A four-state model of the kinetic energy of HSeOH, bounded by hand

HSeOH is a chain H–Se–O–H′ with dihedral angle τ (0° is cis), with z pointing from Se to O and H in the yz plane on the +y side. It has Se–H = 1.49 Å, Se–O = 1.83 Å, O–H′ = 0.97 Å, ∠HSeO = 97°, ∠H′OSe = 106° and τ = 91°. Take the Coulomb Hamiltonian Ĥ of 10 electrons (34 more are frozen) in 8 orbitals: 18a² 19a² 20a² 21a² 22a² of Hartree–Fock (RHF) in cc-pVDZ, and the 3 virtual combinations closest to the STO-3G space. A is the kinetic energy, ½Σp² over the 10 active electrons (in Eh).

Keep only the RHF determinant Φ and the normalized parts 20a² → 23a² of ĤΦ, 21a → 24a of AΦ and 18a² → 25a² of ĤΦ. In that order, rounding defines a finite model. With rows separated by semicolons, the energy above Φ's, in 0.01 Eh, is
H = [0, 7, 0, 13; 7, 93, 0, 0; 0, 0, 55, 0; 13, 0, 0, 176],
and A = 21.069 + 0.1B, with
B = [0, 0, 8, 0; 0, 30, 0, 0; 8, 0, 7, 0; 0, 0, 0, 19].
Enclose ⟨B⟩ in the lowest eigenvector ψ of H, whose eigenvalue is E₀. Bounds are rounded outwards.

The bounds on s² and 2sΔ, and the second proof's energy U, are rounded up before they are used. Widths and the percentage come from the printed numbers.

Without its first row and column, H has Gershgorin discs that start at 93, 55 and 176. By interlacing, its second eigenvalue is at least β = 55. The discs of B give −8 ≤ B ≤ 30. A trial vector with mean energy U and variance σ² is within an angle of ψ whose sine s obeys s² ≤ σ²/(σ² + (β − U)²). If B has mean b and variance Δ² in it, splitting ψ along and across it gives b − 2sΔ − s²(b + 8) ≤ ⟨B⟩ ≤ b + 2sΔ + s²(30 − b).

Φ itself has U = b = 0, σ² = 7² + 13² = 218 and Δ² = 8² = 64. So s² ≤ 218/(218 + 55²) ≈ 0.0673, 2sΔ ≤ 4.16, and ⟨B⟩ lies in [−5, 7].

First-order perturbation theory gives (1, −7/93, 0/55, −13/176), and 20 times that rounds to v = (20, −2, 0, −1). Then v·v = 405, Hv = (−27, −46, 0, 84) and Bv = (0, −60, 160, −19), so U = −532/405 ≈ −1.3136, σ² = 9901/405 − U² ≈ 22.721, b = 139/405 ≈ 0.343 and Δ² = 29561/405 − b² ≈ 72.87. So s² ≤ 22.721/(22.721 + 56.314²) ≈ 0.00712, 2sΔ ≤ 1.45, and ⟨B⟩ lies in [−1.2, 2.1].

Correcting each entry but the first by its residual over H_ii − U gives (20, −2 + 48.6/94.3, 0/56.3, −1 − 82.7/177.3), and 5 times that rounds to v = (100, −7, 0, −7). Then v·v = 10098, Hv = (−140, 49, 0, 68) and Bv = (0, −210, 800, −133), so U = −14819/10098 ≈ −1.467518, σ² = 26625/10098 − U² ≈ 0.48305, b = 2401/10098 ≈ 0.238 and Δ² = 701789/10098 − b² ≈ 69.44. So s² ≤ 0.48305/(0.48305 + 56.468²) ≈ 0.000152, 2sΔ ≤ 0.206, and ⟨B⟩ lies in [0.03, 0.45].

A second proof needs no gap. If H + λB − L is positive, its mean in ψ gives λ⟨B⟩ ≥ L − E₀ ≥ L − U, with U = −1.4675 from the last v. Each L is just under the lowest eigenvalue of H + λB, found numerically, at the best of 12 round λ of each sign. For λ = 0.05 and L = −1.4608 that matrix is [1.4608, 7, 0.4, 13; 7, 95.9608, 0, 0; 0.4, 0, 56.8108, 0; 13, 0, 0, 178.4108]. Eliminating from the last row up, exactly but shown rounded, leaves [0.51355, 7, 0.4; 7, 95.9608, 0; 0.4, 0, 56.8108], then [0.51073, 7; 7, 95.9608], and finally 0.51073 − 7²/95.9608 ≈ 0.0001. All pivots are positive, so ⟨B⟩ ≥ (−1.4608 + 1.4675)/0.05 = 0.134.

For λ = −0.05 and L = −1.4872 that matrix is [1.4872, 7, −0.4, 13; 7, 92.9872, 0, 0; −0.4, 0, 56.1372, 0; 13, 0, 0, 176.5372]. Eliminating from the last row up, exactly but shown rounded, leaves [0.52989, 7, −0.4; 7, 92.9872, 0; −0.4, 0, 56.1372], then [0.52704, 7; 7, 92.9872], and finally 0.52704 − 7²/92.9872 ≈ 9×10⁻⁵. All pivots are positive, so ⟨B⟩ ≤ (−1.4872 + 1.4675)/(−0.05) = 0.394.

The second proof's interval is 1.6 times narrower than the first proof's best. Together they put ⟨B⟩ in [0.134, 0.394], and this model's ⟨A⟩ in [21.0824, 21.1084] Eh. Diagonalization (uncertified) gives E₀ = −1.4709, a second eigenvalue of 55.0 against β = 55, and ⟨B⟩ = 0.264, of whose size the width is 98%. With all ¹A states of these orbitals, ⟨A⟩ would be 21.13; the bounds cover neither the truncation nor the rounding.